The first gap of a non-separable three-dimensional optical lattice, without searching the zone

An atom in the infinite continuum has H = −(∂x² + 1.5∂y² + 0.75∂z²) + V, of period 2π in each coordinate, with

V = −0.8 C₁ − 0.8 C₂ − C₃ + 0.2 C₄ + 0.3 C₅ + 0.3 C₆
C₁ = cos x
C₂ = cos y
C₃ = cos z
C₄ = cos x cos z
C₅ = cos x cos y cos z
C₆ = cos x cos y cos 2z

All quantities are dimensionless, and Eₙ(k) is the nth Bloch level. Bound Δ = min E₂(k) − max E₁(k).

Bounds are rounded outwards (lower ones down, upper ones up). Percentages and bounds on Δ come from the printed numbers.

First compare with separable potentials. For factors in [−1, 1], a product falls short of 1 by at most the sum of their shortfalls, and is at most the mean of their squares. Both bounds are exact at the origin:

−1 + cos x + cos z ≤ C₄ ≤ 1/2 + (1/4) cos 2x + (1/4) cos 2z
−2 + cos x + cos y + cos z ≤ C₅ ≤ 1/2 + (1/6) cos 2x + (1/6) cos 2y + (1/6) cos 2z
−2 + cos x + cos y + cos 2z ≤ C₆ ≤ 1/2 + (1/6) cos 2x + (1/6) cos 2y + (1/6) cos 4z
V ≥ V₋ = −1.4 − 0.2 cos y − 0.5 cos z + 0.3 cos 2z
V ≤ V₊ = 0.4 − 0.8 cos x + 0.15 cos 2x − 0.8 cos y + 0.1 cos 2y − cos z + 0.1 cos 2z + 0.05 cos 4z

Their bands are sums of one-dimensional bands, whose edges are periodic or antiperiodic levels. Leaving out the constants:

axis | V₋: band 1 starts above | V₋: band 2 starts above | V₊: band 1 ends below
x | 0.000 | 0.250 | −0.193
y | −0.014 | 0.471 | −0.060
z | −0.128 | 0.318 | −0.409

So E₁ ≤ 0.4 − 0.193 − 0.06 − 0.409 = −0.262 and, exciting along x, E₂ ≥ −1.4 + 0.25 − 0.014 − 0.128 = −1.292. These bounds overlap, so they don't decide whether there is a gap.

Next put walls at x, y, z = ±π. Every Bloch state is allowed by free (Neumann) walls, and every state within hard (Dirichlet) walls obeys any Bloch condition. So at all k, E₂ is at least the second free level N₂, and E₁ at most the first hard level D₁. The box's states separate by parity. Term by term V ≥ −(0.8×1 + 0.8×1 + 1×1 + 0.2×1 + 0.3×1 + 0.3×1) = −3.4, and subdividing the cell proves V ≥ v = −2.01.

The factor cosⁿ(x/2) vanishes on the walls, and has ⟨−∂x²⟩ = n²/(8n − 4) and ⟨cos hx⟩ = n!²/[(n − h)!(n + h)!]. The product with n = 2, 1 and 2 has kinetic energy 1/3 + 3/8 + 1/4, and ⟨C₁⟩ = 2/3, ⟨C₂⟩ = 1/2, ⟨C₃⟩ = 2/3, ⟨C₄⟩ = 4/9, ⟨C₅⟩ = 2/9 and ⟨C₆⟩ = 1/18. So D₁ ≤ −0.469.

N₂ is the least of the second all-even free level and the other parities' lowest ones.

In large bases of sines and cosines, Ritz's method and a Schur complement, with V ≥ −2.01 on the omitted functions, give:

walls | first function | its energy | lowest level | second level
free | 1 | 0 | [−0.790, −0.789] | [0.398, 0.399]
free | sin(z/2) | 0.6875 | [−0.025, −0.024] | –
free | sin(y/2) | 0.775 | [0.023, 0.024] | –
free | sin(x/2) | 0.65 | [−0.16930, −0.16929] | –
free | sin(y/2) sin(z/2) | 1.4625 | [0.935, 0.936] | –
free | sin(x/2) sin(z/2) | 1.3875 | [0.840, 0.841] | –
free | sin(x/2) sin(y/2) | 1.425 | [0.808, 0.809] | –
free | sin(x/2) sin(y/2) sin(z/2) | 2.125 | [1.730, 1.731] | –
hard | cos(x/2) cos(y/2) cos(z/2) | −0.4 | [−0.53943, −0.53942] | –

So N₂ ≥ −0.16930, from the sin(x/2) level, D₁ ≤ −0.53942, and Δ ≥ 0.37012. Conversely, E₂ ≤ −0.16929 at k = (1/2, 0, 0) and E₁ ≥ −0.53943 at (1/2, 1/2, 1/2), so Δ ≤ 0.37014. Reflected in the walls, a box's states are Bloch states, and here the walls lose nothing within the precision. Smaller bases, with at least one function for each level, fall short of that upper bound on Δ as follows.

kinetic energy up to | free functions | N₂ ≥ | D₁ ≤ | Δ ≥ | relative shortfall | time
1 | 11 | −1.24 | −0.39 | −0.85 | 330% | 43 ms
2.5 | 31 | −0.34 | −0.47 | 0.13 | 65% | 0.1 s
5 | 70 | −0.1715 | −0.5369 | 0.3654 | 1.3% | 40 ms
10 | 176 | −0.16936 | −0.53910 | 0.36974 | 0.11% | 58 ms
20 | 451 | −0.16930 | −0.53942 | 0.37012 | 0.0054% | 0.1 s

Moving one pair of walls to 0 and 2π gives N₂ ≥ −0.714 and D₁ ≤ −0.055 for x; N₂ ≥ −0.649 and D₁ ≤ 0.087 for y; N₂ ≥ −0.77 and D₁ ≤ 0.124 for z. Each of these fails to separate the bands.